Band bottom of a hexagonal array of quantum dots with plane group p3

A particle in the infinite continuum has H = −∇²/(4π²) + V. The cell is spanned by two unit vectors 120° apart. With centres in fractional coordinates, V = −5 in discs of radius 0.21 centred at (0.4, 0.35), (0.65, 0.05) and (0.95, 0.6); and V = 0 elsewhere. Bound its least energy E₀.

Bounds are rounded outwards (lower ones down, upper ones up), and each term in a sum's upper bound is rounded up. Percentage widths come from the printed numbers.

The discs fill f = 3×π×0.21²/(√3/2) ≈ 0.47993 of the cell. So ⟨V⟩ ≈ −2.3997, its variance is σ² ≈ 6.240, and −5 ≤ E₀ ≤ −2.39. Wave vectors are listed in the reciprocal basis, so exp(2πi G·r) is periodic for integers G = (h, j), and |G|² = (4/3)[h² + hj + j²]. The ground state is periodic, and every wave but the constant has kinetic energy t = |G|² ≥ 4/3. Temple's bound fails, since 4/3 − 5 doesn't exceed ⟨V⟩. Capping all those t at 4/3 lowers H to 4/3 + V minus 4/3 times the projector on the constant. So E is a lower bound if 4/3 + V − E is positive, with harmonic mean at least 4/3. At E = −4.4 that mean is 1/(0.47993/(4/3 − 0.6) + 0.52007/(4/3 + 4.4)) ≈ 1.342.

The Fourier coefficients are V(G) = V f F S, where F = 2J₁(x)/x at x = 2π|G| × radius, and S is the mean of exp(−2πi G·r) over the centres. Let w sum |V(G)|² over a set of equivalent G, so that by Parseval the w total σ². Off the constant, H ≥ t − 5, so by the Schur complement any E below −11/3 with Σ w/(t − 5 − E) ≤ ⟨V⟩ − E is a lower bound. Try E = −4.56, with F and w calculated from unrounded values:

G | count | t | x | F | S | w | w/(t − 0.44) ≤
(1, 0) | 6 | 4/3 | 1.52 | 0.737 | −0.149 + 0.177i | 0.9994 | 1.119
(1, 1) | 6 | 4 | 2.64 | 0.348 | −0.420 + 0.753i | 3.121 | 0.877
(2, 0) | 6 | 16/3 | 3.05 | 0.211 | 0.270 + 0.196i | 0.171 | 0.035
(1, 2) | 6 | 28/3 | 4.03 | −0.039 | 0.466 − 0.132i | 0.0121 | 0.002
(2, 1) | 6 | 28/3 | 4.03 | −0.039 | −0.333 − 0.539i | 0.0207 | 0.003
(3, 0) | 6 | 12 | 4.57 | −0.109 | 0.616 + 0.056i | 0.157 | 0.014
(2, 2) | 6 | 16 | 5.28 | −0.131 | −0.333 − 0.392i | 0.157 | 0.011
(1, 3) | 6 | 52/3 | 5.49 | −0.124 | −0.214 + 0.547i | 0.185 | 0.011
(3, 1) | 6 | 52/3 | 5.49 | −0.124 | −0.301 | 0.0484 | 0.003

The remaining 1.37, or 22% of σ², has t ≥ 64/3 and adds at most 0.066. The total, 2.141, is under ⟨V⟩ − E ≥ 2.160, so E₀ ≥ −4.56, which is worse than −4.4.

In real space, cut out a disc of radius 0.238 around each dot, with a free (Neumann) wall, which can only lower the energy. These don't overlap, and H ≥ 0 between them. At E = −4.12 the radial solution J₀(qr) has q ≈ 5.894, no node, and u′/u ≈ −4.59 at r = 0.21. The outer solution, with decay rate 12.75 and no slope at the wall, has the lower value −4.65 there. Joined, they make a positive u with Hu ≥ Eu, so E₀ ≥ −4.12, which is better than −4.4.

Now keep all waves below t = Λ, and write [g] for a function's matrix in them. Schur's bound subtracts ([V²] − [V]²)/(Λ − 5 − E) from [V]. Capping the kinetic energy at Λ replaces [V] by [1/(Λ + V − E)]⁻¹ − Λ + E, since a positive g is at least [1/g]⁻¹. Either way, E is a lower bound if t plus that matrix has no eigenvalue below E.

waves | Λ | Ritz (upper) | Schur | capped | width/(⟨V⟩ − E₀) | time
1 | 4/3 | −2.39 | −5.62 | −4.40 | 174% | 4 ms
7 | 4 | −2.91 | −4.49 | −3.84 | 81% | 4 ms
19 | 28/3 | −3.50 | −3.72 | −3.66 | 14% | 5 ms
73 | 28 | −3.545 | −3.577 | −3.575 | 2.6% | 16 ms
199 | 76 | −3.5526 | −3.5595 | −3.5593 | 0.58% | 0.1 s
595 | 676/3 | −3.5547 | −3.5561 | −3.5560 | 0.11% | 2.1 s

So −3.5560 ≤ E₀ ≤ −3.5547. The table's percentages take ⟨V⟩ − E₀ as 1.155. From 73 waves on, the width falls about as Λ^−1.5. The Ritz state has kinetic energy 0.69, and 85% of its weight in the discs, which fill 48%.

Second-order perturbation theory has Σw/t ≈ 0.750 + 0.780 + 0.032 + 0.001 + 0.002 + 0.013 + 0.010 + 0.011 + 0.003, plus at most 0.065. Its energy, in [−4.07, −4.00], is provably too low.

At other strengths:

V scaled by | ⟨V⟩ | capped, one wave | E₀ from 199 waves
−1 | 2.40 | 0.55 | [1.234, 1.240]
0.25 | −0.60 | −0.86 | [−0.698, −0.696]
1 | −2.40 | −4.40 | [−3.5593, −3.5526]
4 | −9.60 | −19.33 | [−17.684, −17.650]